Handy–Bessis bounds for the potential −3/r + r³ + 2r⁴ (four dimensions, ℓ = 1)

A particle in four dimensions has H = p² + V(r), with V = −3/r + r³ + 2r⁴ and ħ = 2m = 1. Its angular momentum is ℓ = 1. Bound the lowest level of this sector, E₀.

Bounds, including derived ones, are rounded outwards (lower ones down, upper ones up). Widths come from the printed numbers.

The reduced radial function u obeys −u″ + Uu = Eu, with U = 3.75r⁻² − 3r⁻¹ + r³ + 2r⁴, and vanishes at the origin like r^(5/2). The lowest state has no node, so μₜ = ∫rᵗ Gu dr, with G = r^(5/2), are the moments of a positive measure. For a test function Gh, (H − E)Gh = GR with
  R = −h″ − 5r⁻¹h′ + (2r⁴ + r³ − 3r⁻¹ − E)h.
At E = E₀, ∫GRu dr = 0. Taking h = rᵗ gives
  2μₜ₊₄ + μₜ₊₃ − Eμₜ − 3μₜ₋₁ − t(t + 4)μₜ₋₂ = 0
With μ₀ = 1, in terms of E, μ₁, μ₋₁, μ₂ and μ₃,
  μ₄ = 0.5E + 1.5μ₋₁ − 0.5μ₃
  μ₅ = 1.5 − 0.25E + 0.5Eμ₁ + 1.75μ₋₁ + 0.25μ₃
  μ₆ = 5.25 + 0.125E + 1.5μ₁ − 0.25Eμ₁ − 0.875μ₋₁ + 0.5Eμ₂ − 0.125μ₃
  μ₇ = (−42 − E + 156μ₁ + 2Eμ₁ + 7μ₋₁ + 24μ₂ − 4Eμ₂ + μ₃ + 8Eμ₃)/16

Their Hankel matrix must be positive, also when weighted by r⁻¹. For instance,
  μ₂μ₄ − μ₃² = 0.5Eμ₂ − 0.5μ₂μ₃ + 1.5μ₂μ₋₁ − μ₃² ≥ 0
  μ₃μ₅ − μ₄² = −0.25E² + 1.5μ₃ + 0.25Eμ₃ − 1.5Eμ₋₁ + 0.5Eμ₁μ₃ + 3.25μ₃μ₋₁ − 2.25μ₋₁² ≥ 0
Where that fails, some h has R > 0, which the integral above forbids at E₀. At E = 6,
  h = r² − 3.6r + 3.4
  h′ = 2r − 3.6
  h″ = 2
  R = 2r⁶ − 6.2r⁵ + 3.2r⁴ + 3.4r³ − 6r² + 18.6r − 21.6 + 7.8r⁻¹
R is positive for r > 0, with minimum 0.71 at r ≈ 0.753. As h > 0 too, the local energy E + R/h exceeds E, and E₀ > 6 (Barta).
At E = 13,
  h = r⁴ − 5r³ + 7r² + 0.4r − 4.67
  h′ = 4r³ − 15r² + 14r + 0.4
  h″ = 12r² − 30r + 14
  R = 2r⁸ − 9r⁷ + 9r⁶ + 7.8r⁵ − 21.94r⁴ + 57.33r³ − 108r² + 78.8r − 24.49 + 12.01r⁻¹
R is positive for r > 0, with minimum 0.10 at r ≈ 1.37. Here h changes sign at r ≈ 1.65. Kept only where h < 0, so that hR < 0, the test function is a trial state of energy below E, so E₀ < 13.
The table has the best bounds found as more moments are used, each with an exactly checked h. Diagonalization guides the search for E. The interval's width is relative to the first excitation energy in this sector, E₁ − E₀ ≈ 12.7.

moments up to | matrix size | E₀ | width | seconds
r⁴ | 3 | none | — | 0.01
r⁶ | 4 | ≥ 7.0 | — | 0.02
r⁸ | 5 | [8.2, 11.9] | 0.29 | 0.02
r¹⁰ | 6 | [9.02, 9.52] | 0.039 | 0.03
r¹² | 7 | [9.276, 9.37] | 0.0074 | 0.03
r¹⁴ | 8 | [9.294, 9.3106] | 0.0013 | 0.04
r¹⁶ | 9 | [9.3054, 9.3087] | 2.6×10⁻⁴ | 0.05
r²⁰ | 11 | [9.306093, 9.30621] | 9.2×10⁻⁶ | 0.08
r²⁴ | 13 | [9.3061098, 9.3061134] | 2.8×10⁻⁷ | 0.1

With moments up to r¹⁰: without the matrix weighted by r⁻¹, only E₀ ≥ 6.7 is found. Any positive factor may multiply both the measure and the test function, which changes the recursion. With moments up to r¹⁰, and factors scaled to the diagonalized state's size:

factor | E₀ | width
exp(−r) | [9.23, 9.69] | 0.036
exp(−3r) | [9.08, 9.41] | 0.026
exp(−8r) | [8.94, 10.5] | 0.12
exp(−0.6r²) | [9.272, 9.354] | 0.0065
exp(−1.5r²) | [9.3037, 9.326] | 0.0018
exp(−4r²) | [−201.1, 11.4] | 17

With the factor exp(−1.5r²),
  R = −h″ + (6r − 5r⁻¹)h′ + (2r⁴ + r³ − 9r² + 18 − 3r⁻¹ − E)h
  2μₜ₊₄ + μₜ₊₃ − 9μₜ₊₂ + [6(t + 3) − E]μₜ − 3μₜ₋₁ − t(t + 4)μₜ₋₂ = 0
At E = 9.1,
  h = r⁴ − 7r³ + 15r² − 11r + 13
  h′ = 4r³ − 21r² + 30r − 11
  h″ = 12r² − 42r + 30
  R = 2r⁸ − 13r⁷ + 14r⁶ + 56r⁵ − 87.1r⁴ − 79.3r³ + 185.5r² − 61.9r − 31.3 + 16r⁻¹
R is positive for r > 0, with minimum 0.36 at r ≈ 1.17. Also h > 0, so E₀ > 9.1.
At E = 9.34,
  h = r⁴ − 5.16r² + 4.8r − 10.4
  h′ = 4r³ − 10.32r + 4.8
  h″ = 12r² − 10.32
  R = 2r⁸ + r⁷ − 19.32r⁶ + 4.44r⁵ + 63.1r⁴ − 56.6r³ − 45.0056r² + 85.848r − 42.544 + 7.2r⁻¹
R is positive for r > 0, with minimum 0.096 at r ≈ 0.916. Here h changes sign at r ≈ 2.25, so E₀ < 9.34.

moments up to | E₀ with this factor | width | seconds
r⁴ | none | — | 0.009
r⁶ | [8.2, 10.4] | 0.17 | 0.02
r⁸ | [9.17, 9.328] | 0.012 | 0.02
r¹⁰ | [9.3037, 9.326] | 0.0018 | 0.03
r¹² | [9.3048, 9.3071] | 1.8×10⁻⁴ | 0.03
r¹⁴ | [9.30593, 9.30620] | 2.1×10⁻⁵ | 0.04
r¹⁶ | [9.3061068, 9.306137] | 2.4×10⁻⁶ | 0.05
r²⁰ | [9.3061104, 9.3061108] | 3.1×10⁻⁸ | 0.08

Let E* be the lowest level for ℓ = 2. With test functions r^(7/2) exp(−1.5r²) h,
  R = −h″ + (6r − 7r⁻¹)h′ + (2r⁴ + r³ − 9r² + 24 − 3r⁻¹ − E)h
  2μₜ₊₄ + μₜ₊₃ − 9μₜ₊₂ + [6(t + 4) − E]μₜ − 3μₜ₋₁ − t(t + 6)μₜ₋₂ = 0
  μ₄ = −12 + 0.5E + 1.5μ₋₁ + 4.5μ₂ − 0.5μ₃
  μ₅ = 7.5 − 0.25E − 15μ₁ + 0.5Eμ₁ + 2.75μ₋₁ − 2.25μ₂ + 4.75μ₃
  μ₆ = −49.75 + 2.375E + 9μ₁ − 0.25Eμ₁ + 5.375μ₋₁ + 3.375μ₂ + 0.5Eμ₂ − 4.625μ₃
At E = 15,
  h = r⁴ − 6r³ + 11.4r² − 8.2r + 7
  h′ = 4r³ − 18r² + 22.8r − 8.2
  h″ = 12r² − 36r + 22.8
  R = 2r⁸ − 11r⁷ + 7.8r⁶ + 49r⁵ − 63.8r⁴ − 84.2r³ + 154.4r² + 4.8r − 94.8 + 36.4r⁻¹
R is positive for r > 0, with minimum 0.038 at r ≈ 1.32. Also h > 0, so E* > 15.
At E = 15.27,
  h = r⁴ + 4r³ − 14r² + 9.7r − 23
  h′ = 4r³ + 12r² − 28r + 9.7
  h″ = 12r² + 24r − 28
  R = 2r⁸ + 9r⁷ − 33r⁶ − 30.6r⁵ + 122.43r⁴ − 6.38r³ − 135.22r² + 76.881r − 5.89 + 1.1r⁻¹
R is positive for r > 0, with minimum 0.19 at r ≈ 0.935. Here h changes sign at r ≈ 2.27, so E* < 15.27.
Moments up to r²⁰ put E* in [15.1870408, 15.1870413], and E* − E₀ in [5.8809300, 5.8809309].